Closing an energy window from both sides: 8 electrons in 8 orbitals of triplet silylacetylene

Triplet silylacetylene (C₂H₄Si, SMILES C#C[SiH3], with its heavy atoms numbered from the left). Bond lengths in Å: C1–C2 1.21; Si–H5, Si–H7 1.49. We keep 8 electrons in 8 delocalized ROHF/def2-SVP orbitals of the triplet, named by their main parts, and freeze the other 22. Filled in the mean field: 1 = σ(Si–H5) + σ(Si–H7), 2 = σ(Si–H5) − σ(Si–H7), 3 = π(C1–C2). Half filled: 4 = s(H5) − s(H6) + s(H7), 5 = p(Si). Empty: 6 = σ*(Si–H5) + σ*(Si–H7), 7 = π*(C1–C2), 8 = σ*(Si–H5) − σ*(Si–H7).

H = Σ h_pq E_pq + ½ Σ (pq|rs)(E_pq E_rs − δ_qr E_ps), where E_pq = a_p†a_q + b_p†b_q, and a and b annihilate up and down electrons. Our bounds are for this finite model, defined by these rounded integrals, with h_pq = h_qp, (pq|rs) = (qp|rs) = (rs|pq) and all others zero. Repulsion integrals under 8 were replaced by their mean field. All energies are in millihartree.
h11 = −2726, h22 = −2527, h33 = −1995, h44 = −2349, h55 = −2158, h66 = −2052, h77 = −1637, h88 = −1797, h14 = 25, h16 = −161, h28 = −107, h35 = −120, h37 = 197, h46 = 16, h57 = −81
(11|11) = 426, (11|22) = 358, (11|33) = 173, (11|44) = 381, (11|55) = 322, (11|66) = 381, (11|77) = 180, (11|88) = 364, (22|22) = 409, (22|33) = 195, (22|44) = 337, (22|55) = 299, (22|66) = 351, (22|77) = 200, (22|88) = 402, (33|33) = 458, (33|44) = 190, (33|55) = 216, (33|66) = 197, (33|77) = 468, (33|88) = 198, (44|44) = 380, (44|55) = 280, (44|66) = 356, (44|77) = 198, (44|88) = 340, (55|55) = 338, (55|66) = 319, (55|77) = 221, (55|88) = 310, (66|66) = 375, (66|77) = 205, (66|88) = 367, (77|77) = 506, (77|88) = 203, (88|88) = 417
(12|12) = 100, (14|14) = 98, (15|15) = 39, (16|16) = 56, (18|18) = 34, (24|24) = 92, (25|25) = 13, (26|26) = 44, (28|28) = 71, (35|35) = 20, (37|37) = 126, (46|46) = 63, (48|48) = 48, (56|56) = 40, (57|57) = 20, (58|58) = 13, (68|68) = 93
(11|14) = −47, (11|16) = 23, (11|28) = 24, (11|35) = 29, (11|37) = −25, (11|46) = 18, (11|57) = 37, (22|14) = 56, (22|16) = 9, (22|28) = −24, (22|35) = 27, (22|37) = −31, (22|46) = −46, (22|57) = 26, (33|14) = 21, (33|16) = 17, (33|28) = 12, (33|35) = −43, (33|37) = −17, (33|57) = −43, (44|14) = −44, (44|16) = −18, (44|35) = 22, (44|37) = −34, (44|46) = 24, (44|57) = 25, (55|16) = 52, (55|28) = 39, (55|35) = 29, (55|37) = −25, (55|57) = 29, (66|14) = −17, (66|16) = 18, (66|35) = 29, (66|37) = −35, (66|57) = 32, (77|14) = 21, (77|16) = 19, (77|28) = 13, (77|35) = −44, (77|37) = −17, (77|46) = 11, (77|57) = −47, (88|14) = 46, (88|16) = 16, (88|28) = −25, (88|35) = 29, (88|37) = −33, (88|46) = −45, (88|57) = 28
(12|24) = 90, (12|26) = −38, (12|48) = −49, (12|68) = 89, (14|16) = 8, (14|28) = −33, (14|46) = −63, (15|17) = 9, (15|56) = 36, (15|67) = 10, (16|28) = 44, (16|35) = 8, (16|57) = 9, (17|56) = 8, (18|24) = −17, (18|26) = 30, (18|48) = 24, (18|68) = −10, (24|26) = −49, (24|48) = −53, (24|68) = 85, (25|58) = 11, (26|48) = 43, (26|68) = −43, (28|46) = 40, (35|37) = −25, (35|57) = 17, (37|57) = −24, (48|68) = −54, (56|67) = 10

We want a narrow window on the energy E of the lowest triplet. Is the lower bound or the trial state more at fault? The variational 2-RDM (two-electron reduced density matrix) lower bound, or bootstrap, is a semidefinite program. Its unknowns are the one- and two-body moments (expectation values), and it minimizes ⟨H⟩ under conditions that the true state meets. The moments that it finds, the minimizer, need not be those of any state. They can be taken real, and averaged over spin rotations and the changes of orbitals' signs that leave H unchanged. For an open shell, averaging over rotations makes the program smaller but the bound weaker. We start with the sum rules ⟨N⟩ = 8, ⟨E_pq N⟩ = 8⟨E_pq⟩ and ⟨S²⟩ = 2, and with ⟨O†O⟩ ≥ 0 for every O that removes two electrons (the P condition), adds two (Q) or moves one (G). At each step we try further conditions, going on to larger ones, up to a limit, if none gains much. We shortlist them by their results, and from that list keep the cheapest that gains at least half as much as the best. We then try some larger trial states, and take the smallest that would gain more than that condition did. As if full CI were out of reach, we allow at most 1999 coefficients.

For orbital 1, say, α1 = a1†a1, β1 = b1†b1, α1′ = 1 − α1, n1 = E11, m1 = 2 − n1, q1 = n1 − 1, S1 is its spin, and s1 and d1 project on single and double occupation. A configuration lists the number of electrons in each orbital. The upper bound comes from a cheap configuration-interaction (CI) trial state, here CI in the configurations 22211000, 22011020, 12211100, 21211001, 11211101, 20221100, 20211002 and 21201101, at −11541.269. Its main configurations, with their weights rounded down, are 22211000 95.4%, 22011020 1.9%, 12211100 1.1%, 21211001 0.62%, 20221100 0.28%, 11211101 0.23%. We start from the minimizer's likeliest configuration, and add others, now and later, in order of their gains in perturbation theory. Numbers are computed in floating point unless they are called proved. Proved bounds are rounded outwards. Unproved energies and gains can be off by 1 in their last digit, as we round them so that they add up. Working uses the printed numbers, an expectation value given without working uses the unrounded moments, and a 0 may be a small number rounded.

Step 1. P, Q and G give −11577.671, which leaves a gap of 36.402. We show a few of the moments, rounded, in units of 10⁻⁴. We mostly pick ones that differ a lot from the trial state's, or that a test below depends on.
moment | meaning | trial state | minimizer
d7 | π*(C1–C2) doubly occupied | 195 | 337
q4 | excess electrons in orbital 4 | 12 | 1308
s4 | orbital 4 singly occupied | 9955 | 8631
s5 | p(Si) singly occupied | 10000 | 8878
S4·S7 | spin correlation of orbital 4 and π*(C1–C2) | 0 | 176
E61 | an electron from orbital 1 to orbital 6 | 100 | 274
E73² | a pair from π(C1–C2) to π*(C1–C2) | −2728 | −3522
Against the trial state, the minimizer changes the terms of H that move no electrons by +40.05. Among the others, it saves most on moving a pair from π(C1–C2) to π*(C1–C2) (−10.00), then an electron from orbital 1 to orbital 6 (−9.80), then a pair from orbital 1 to orbital 6 (−6.65).

Erdahl's T1 condition is ⟨O†O + OO†⟩ ≥ 0 for any sum O of products of three annihilators. The three-body terms cancel. T2 is like T1, but for products of a creator followed by two annihilators. The negative eigenvalues of the whole T1 matrix, over spin orbitals, add up to −6202 in those units, with most weight on products of the orbitals 347 (7%), 357 (6%), 456 (6%) and 146 (5%). Those of T2 add up to −22040, led by 6†16 (3%), 1†16 (2%), 4†37 (2%) and 7†47 (2%).

To find the numbered tests, we scan thousands of simple inequalities at the minimizer, and pick a few that it breaks, favouring short ones with a large estimated gain.

(1) The spin of orbital 4 can couple to π*(C1–C2) only while that holds one electron, and S4·S7 is −¾ in a singlet and ¼ in a triplet. So S4·S7 ≤ ¼ s7.
⟨¼ s7 − S4·S7⟩ = ¼(82) − 176 = −155.5, which is impossible. The trial state gives 0.

(2) An odd number of electrons in orbital 4 leaves a net spin. With Y = q4 and T = S4 − 2 S7, Y + 2Tz is odd, so its square is at least 1, and averaging over rotations gives 3Y² + 4T² ≥ 3.
⟨Y²⟩ = ⟨1 − s4⟩ = 10000 − 8631 = 1369
⟨T²⟩ = ⟨¾ s4 + 3 s7 − 4 S4·S7⟩ = ¾(8631) + 3(82) − 4(176) ≈ 6015
⟨3Y² + 4T² − 3⟩ = 3(1369) + 4(6015) − 30000 = −1833, which is impossible. The trial state gives 0.

T2′ extends T2 by letting each of its two squares add its own single annihilators, on any of the same orbitals, to O. Braces limit O to some orbitals. Three sets in braces give the orbitals for each of O's three factors. Doublet or quartet limits O to that spin. We can ask that a few orbitals have a positive reduced density matrix, with only the electron numbers and spins that the other orbitals can complete. Its higher moments are new unknowns, shared with any other condition on those orbitals.
A condition's cost is its number of Lagrange multipliers: one for an equation or inequality, and r(r + 1)/2 for each spin block with r rows, which makes 6304 for P, Q and G. Its least eigenvalue is that of its matrix at the current minimizer, in the moments' units, with a row for each distinct product of operators. Its gain is the rise in the bound when we add it and solve again. A density matrix has a row for each allowed state. Higher moments are chosen to make the least eigenvalue as large as possible, even where kept conditions share them.
To search for good orbitals for a type of condition, we estimate the gains of many choices, solve with up to three of the most promising, and list the best. Other candidates may just take the orbitals of a numbered test. In all we solve with 11 conditions, and list 8.
condition | cost | least eigenvalue | gain
(2) alone | 1 | – | 0.526
(1) alone | 1 | – | 0.985
density matrix of {4,7} | 15 | −78 | 0.985
(1) for every choice of orbitals | 56 | – | 2.949
T2 on {4,5,7} | 423 | −212 | 1.056
T2′ on {4,5,7} | 606 | −225 | 1.070
doublet T2 on {4,6,7}†{2,3,5}{5,6,7} | 1326 | −215 | 2.286
T1 on {2,4}{1,3,5}{5,6,7,8} | 1334 | −225 | 5.198
We keep (1) for every choice of orbitals, and the gap falls to 33.453.

We can also lower the upper bound. The trial state has 22 coefficients, one for each spin-adapted configuration, and we try some with more.
trial state | coefficients | fall in energy
the same CI with 02211200 and 20211200 added | 24 | 5.194
the same CI with 02211200, 20211200, 22111010 and 22012010 added | 28 | 7.800
the same CI with 02211200, 20211200, 22111010, 22012010, 11221001, 22110020, 02211002 and 12011120 added | 36 | 10.933
CISD (up to two electrons moved from 22211000) | 352 | 11.493
We move to the same CI with 02211200 and 20211200 added, at −11546.463, and the gap falls to 28.259.

Step 2. The unit is now 10⁻³.
moment | meaning | trial state | minimizer
q4 | excess electrons in orbital 4 | 1 | 83
q5 | excess electrons in p(Si) | 0 | −64
s4 | orbital 4 singly occupied | 995 | 912
m1n6 | holes in orbital 1 times electrons in orbital 6 | 22 | 67
E61 | an electron from orbital 1 to orbital 6 | 13 | 22

The negative eigenvalues of T1 add up to −546, led by 456 (7%), 146 (5%), 357 (5%) and 145 (4%). Those of T2 add up to −2024, led by 6†16 (3%), 1†16 (2%), 1†45 (2%) and 6†45 (2%).

(3) This tests the amplitude for moving a pair from orbital 4 to orbital 6 with the T1 operators u = a1a6b6 and v = a1a4b4, writing (u,v) for ⟨u†v + vu†⟩.
(u,u) = ⟨α1α6β6 + α1′α6′β6′⟩ = ⟨½ m1 + d6 − ½ m1n6⟩ = ½(37) + 16 − ½(67) = 1
(v,v) = ⟨α1α4β4 + α1′α4′β4′⟩ = ⟨½ + ½ q4 − ½ s4 − ½ m1q4⟩ = 500 + ½(83) − ½(912) − ½(1) = 85
(u,v) = ⟨a6†b6†b4a4⟩ = ⟨½ E64²⟩ = ½(−58) = −29
For O = 4u + v, (O,O) = 16(1) + 85 + 8(−29) = −131, which is impossible. The trial state gives 31.

(4) An orbital that is empty or doubly occupied acts as a spin ½ (Anderson's pseudospin), which adding a pair flips. W = ¼[(n5 − 1)(n6 − 1) − (E56² + E65²)] is a product of the pseudospins of p(Si) and orbital 6. It is ¼ or −¾ if neither is singly occupied, and otherwise 0. So W ≤ ¼(1 − s5).
⟨¼(1 − s5) − W⟩ = ⟨¼ + ¼ q5 − ¼ s5 − ¼ q5n6 + ½ E65²⟩ = 250 + ¼(−64) − ¼(933) − ¼(6) + ½(−4) = −2.75, which is impossible. The trial state gives 0.

We solve with 13 conditions, and list 9.
condition | cost | least eigenvalue | gain
(3) with any coefficients | 3 | −7.8 | 0.627
density matrix of {5,6} | 15 | −1.4 | 0.161
(4) for every choice of orbitals | 56 | – | 0.161
(3) for every choice of orbitals | 336 | – | 0.772
T2 on {3,5,7} | 423 | −14 | 1.027
T2 on {1,4,5,6}†{5}{1,4,5,6} | 484 | −25 | 2.749
T2′ on {1,4,6} | 606 | −17 | 1.505
T1 on {1,2,4,6,8} | 875 | −12 | 7.503
T1 on {2,4}{1,3,5}{5,6,7,8} | 1334 | −17 | 2.649
We keep T1 on {1,2,4,6,8}, and the gap falls to 20.756.

trial state | coefficients | fall in energy
the same CI with 22111010, 22012010, 11221001 and 22110020 added | 32 | 4.805
CISD (up to two electrons moved from 22211000) | 352 | 6.299
multireference CISD (up to two electrons moved from 22211000, 22011020 or 12211100) | 938 | 8.116
CI with at most four singly occupied orbitals | 1820 | 2.784
We move to multireference CISD (up to two electrons moved from 22211000, 22011020 or 12211100), at −11554.579, and the gap falls to 12.640.

Step 3.
moment | meaning | trial state | minimizer
q4 | excess electrons in orbital 4 | 3 | 63
s4 | orbital 4 singly occupied | 992 | 930
S1·S3 | spin correlation of orbital 1 and π(C1–C2) | 0 | 4
S3·S5 | spin correlation of π(C1–C2) and p(Si) | −2 | 4
E61 | an electron from orbital 1 to orbital 6 | 11 | 15
Against the trial state, the minimizer changes the terms of H that move no electrons by +14.72. Among the others, it saves most on moving an electron from orbital 1 to orbital 6 (−5.82), then a pair from π(C1–C2) to π*(C1–C2) (−3.47), then two electrons from orbitals 2 and 4 to orbitals 6 and 8 (−2.69).

The negative eigenvalues of T1 add up to −325, led by 456 (8%), 357 (7%), 145 (6%) and 277 (5%). Those of T2 add up to −1317, led by 3†27 (5%), 5†37 (3%), 7†57 (2%) and 7†37 (2%).

(5) While π(C1–C2) holds one electron, the other orbitals have spin ½ or 3/2, to make 1 in all. Then S3·S = ½(S² + S3² − (S − S3)²) is 1 or −½. So S3·S ≤ s3.
⟨S3·S⟩ = ⟨¾ s3 + S1·S3 + S2·S3 + S3·S4 + S3·S5 + S3·S6 + S3·S7 + S3·S8⟩ = ¾(17) + 4 + 4 + 4 + 4 + 4 + 2 + 3 ≈ 38
⟨s3 − S3·S⟩ = 17 − 38 = −21, which is impossible. The trial state gives 1.3.

(6) Let T = S3 + S7, the spin of π(C1–C2) and π*(C1–C2), and R = S − T. They must couple to spin 1, so T·S = ½(S² + T² − R²) is 0 if T² = 0, and otherwise has these ranges: T² = ¾, −½ to 1; T² = 2, −1 to 2. So 4 T² − 3 T·S ≥ 0.
⟨T²⟩ = ⟨¾ s3 + ¾ s7 + 2 S3·S7⟩ = ¾(17) + ¾(12) + 2(2) = 25.75
⟨T·R⟩ = ⟨S1·S3 + S2·S3 + S3·S4 + S3·S5 + S3·S6 + S3·S8 + S1·S7 + S2·S7 + S4·S7 + S5·S7 + S6·S7 + S7·S8⟩ = 4 + 4 + 4 + 4 + 4 + 3 + 3 + 3 + 3 + 1 + 3 + 3 = 39
With T·S = T² + T·R, ⟨4 T² − 3 T·S⟩ = ⟨T² − 3 T·R⟩ = 25.75 − 3(39) ≈ −91, which is impossible. The trial state gives 15.9.

We solve with 23 conditions, and list 9. From a long list like this one we also drop some at random, but never the best of all.
condition | cost | least eigenvalue | gain
(5) alone | 1 | – | 1.350
(5) for every choice of orbitals | 8 | – | 2.052
(6) for every choice of orbitals | 28 | – | 2.357
T2 on {1,4,5,6}†{5}{1,4,5,6} | 484 | −18 | 1.865
T2′ on {1,4,5,6} | 2928 | −27 | 2.283
T2′ on {1,2,4,5,6} | 10455 | −27 | 2.896
doublet T2 on {1,4,5,6,7}†{3,5,6,7}{1,3,4,5,7} | 12090 | −22 | 5.126
T2′ on {1,3,4,6,7}†{1,3,4,5}{1,5,6,7} | 13773 | −28 | 5.199
all of T1 | 15792 | −15 | 6.109
We keep doublet T2 on {1,4,5,6,7}†{3,5,6,7}{1,3,4,5,7}, and the gap falls to 7.514.

trial state | coefficients | fall in energy
the same CI with 00211202, 20201102 and 20111012 added | 943 | 0.135
the same CI with 00211202, 20201102, 20111012, 20121110, 10201202, 00221102, 11012111 and 21101111 added | 966 | 0.197
CISDT (up to three electrons moved from 22211000) | 1172 | −0.591
The condition gained more, so the trial state stays.

Step 4. The unit is now 10⁻⁴.
moment | meaning | trial state | minimizer
q4 | excess electrons in orbital 4 | 28 | 366
s5 | p(Si) singly occupied | 9968 | 9649
m3q4 | holes in π(C1–C2) times excess electrons in orbital 4 | 1 | 171
S3·S4 | spin correlation of π(C1–C2) and orbital 4 | 10 | 55
E62E84 | electrons from orbital 2 to orbital 6 and from orbital 4 to orbital 8 | −307 | −557

The negative eigenvalues of T1 add up to −1007, led by 237 (9%), 238 (7%), 347 (7%) and 338 (5%). Those of T2 add up to −4205, led by 7†38 (6%), 7†37 (3%), 8†28 (3%) and 7†57 (3%).

(7) This tests the spins and occupations of π(C1–C2), orbital 4 and π*(C1–C2) with the T1 operators u = a3b4a7, v = b3a4a7 and w = a3a4b7.
(u,u) = ⟨α3β4α7 + α3′β4′α7′⟩ = ⟨¼ m3 + ¼ n7 − ¼ m3q4 − ¼ m3n7 + ¼ q4n7 − ⅓ S3·S4 + ⅓ S3·S7 − ⅓ S4·S7⟩ = 18
(v,v) = ⟨β3α4α7 + β3′α4′α7′⟩ = ⟨¼ m3 + ¼ n7 − ¼ m3q4 − ¼ m3n7 + ¼ q4n7 − ⅓ S3·S4 − ⅓ S3·S7 + ⅓ S4·S7⟩ = 24
(w,w) = ⟨α3α4β7 + α3′α4′β7′⟩ = ⟨¼ m3 + ¼ n7 − ¼ m3q4 − ¼ m3n7 + ¼ q4n7 + ⅓ S3·S4 − ⅓ S3·S7 − ⅓ S4·S7⟩ = 38
(u,v) = ⟨−a3†b4†b3a4⟩ = ⟨⅔ S3·S4⟩ = 36
(u,w) = ⟨−a4†b7†b4a7⟩ = ⟨⅔ S4·S7⟩ = 22
(v,w) = ⟨−a3†b7†b3a7⟩ = ⟨⅔ S3·S7⟩ = 16
For O = 4u − 3v − w, (O,O) = 16(18) + 9(24) + 38 − 24(36) − 8(22) + 6(16) = −402, which is impossible. The trial state gives 201. Mixing in 402/603 ≈ 67% of the trial state would repair it, so alone it can close at most that much of the gap.

We solve with 9 conditions, and list 7.
condition | cost | least eigenvalue | gain
(7) alone | 1 | – | 0.073
(7) for every choice of orbitals | 336 | – | 0.120
T2 on {3,5,7,8} | 2380 | −76 | 0.325
T1 on {3,5}{1,2,3,4,7,8}{1,4,5,6,7,8} | 4944 | −51 | 1.014
all of T1 | 15792 | −56 | 1.758
doublet T2 on {1,2,3,4,6,8}†{2,4,6,8}{1,2,3,4,6,8} | 18528 | −42 | 1.496
T2 on {2,3,6,7,8}†{1,4,6,7}{2,3,4,6,8} | 19945 | −39 | 0.859
We keep T1 on {3,5}{1,2,3,4,7,8}{1,4,5,6,7,8}, and the gap falls to 6.500.

trial state | coefficients | fall in energy
the same CI with 00211202, 20201102 and 20111012 added | 943 | 0.135
the same CI with 00211202, 20201102, 20111012, 20121110, 10201202, 00221102, 11012111 and 21101111 added | 966 | 0.197
The condition gained more, so the trial state stays.

Step 5.
moment | meaning | trial state | minimizer
q4 | excess electrons in orbital 4 | 28 | 278
s5 | p(Si) singly occupied | 9968 | 9733
S2·S7 | spin correlation of orbital 2 and π*(C1–C2) | 0 | 32
S7·S8 | spin correlation of π*(C1–C2) and orbital 8 | 0 | 31
E62E84 | electrons from orbital 2 to orbital 6 and from orbital 4 to orbital 8 | −307 | −521
Against the trial state, the minimizer changes the terms of H that move no electrons by +9.74. Among the others, it saves most on moving two electrons from orbitals 2 and 4 to orbitals 6 and 8 (−2.06), then an electron from orbital 1 to orbital 6 (−2.05), then an electron from π(C1–C2) to π*(C1–C2) (−1.44).

The negative eigenvalues of T1 add up to −346, led by 228 (9%), 255 (6%), 238 (5%) and 155 (5%). Those of T2 add up to −2113, led by 7†37 (4%), 8†28 (3%), 6†46 (3%) and 3†27 (3%).

(8) While π*(C1–C2) holds one electron, the other orbitals have spin ½ or 3/2, to make 1 in all. Then S7·S = ½(S² + S7² − (S − S7)²) is 1 or −½. So S7·S ≤ s7.
⟨S7·S⟩ = ⟨¾ s7 + S1·S7 + S2·S7 + S3·S7 + S4·S7 + S5·S7 + S6·S7 + S7·S8⟩ = ¾(132) + 11 + 32 + 26 + 32 + (−49) + 14 + 31 = 196
⟨s7 − S7·S⟩ = 132 − 196 = −64, which is impossible. The trial state gives 14.4. So alone it can close at most 64/78.4 ≈ 82% of the gap.

We solve with 7 conditions, and list 5.
condition | cost | least eigenvalue | gain
(8) alone | 1 | – | 0.171
doublet T2 on {2,3,6,7,8}†{4,7,8}{2,3,4,6} | 6670 | −24 | 0.329
T2 on {2,7,8}†{4,6,7,8}{1,2,3,4,6} | 7212 | −19 | 0.248
T2′ on {1,2,4,6,8} | 10455 | −32 | 1.438
all of T1 | 15792 | −32 | 0.744
We keep T2′ on {1,2,4,6,8}, and the gap falls to 5.062.

trial state | coefficients | fall in energy
the same CI with 00211202, 20201102 and 20111012 added | 943 | 0.135
the same CI with 00211202, 20201102, 20111012, 20121110, 10201202, 00221102, 11012111 and 21101111 added | 966 | 0.197
The condition gained more, so the trial state stays.

We stop here, at our limit of five steps.

These five additions cost 28420. Leaving out each addition in turn would lose 0.002, 0.343, 1.220, 1.037 and 1.438. For comparison, with the last trial state, P, Q and G would leave 6.549 with all of T1 at a cost of 15792, or 1.602 with all of T2′ at a cost of 164856.

For the member of the multiplet with Sz = S, which S₊ annihilates, instead of the average over rotations, P, Q and G alone would cost 18200 and leave an energy gap of 4.628.

For the conditions that we kept, the Lagrange multipliers write H as a constant plus terms with nonnegative expectation values (a sum-of-squares certificate, too long to print). Rounding them and the trial state, checking in exact arithmetic and rounding the result outwards proves −11559.641 ≤ E ≤ −11554.579.
Evaluating the certificate in the trial state shows where the remaining gap is, rounded so as to add up: 0.351 in P, 0.293 in Q, 0.932 in G, 0.036 in (1) for every choice of orbitals, 0.135 in T1 on {1,2,4,6,8}, 1.282 in doublet T2 on {1,4,5,6,7}†{3,5,6,7}{1,3,4,5,7}, 1.077 in T1 on {3,5}{1,2,3,4,7,8}{1,4,5,6,7,8} and 0.956 in T2′ on {1,2,4,6,8}. Full CI, which is affordable here, gives −11554.919, so 0.340 of the gap is the trial state's own error.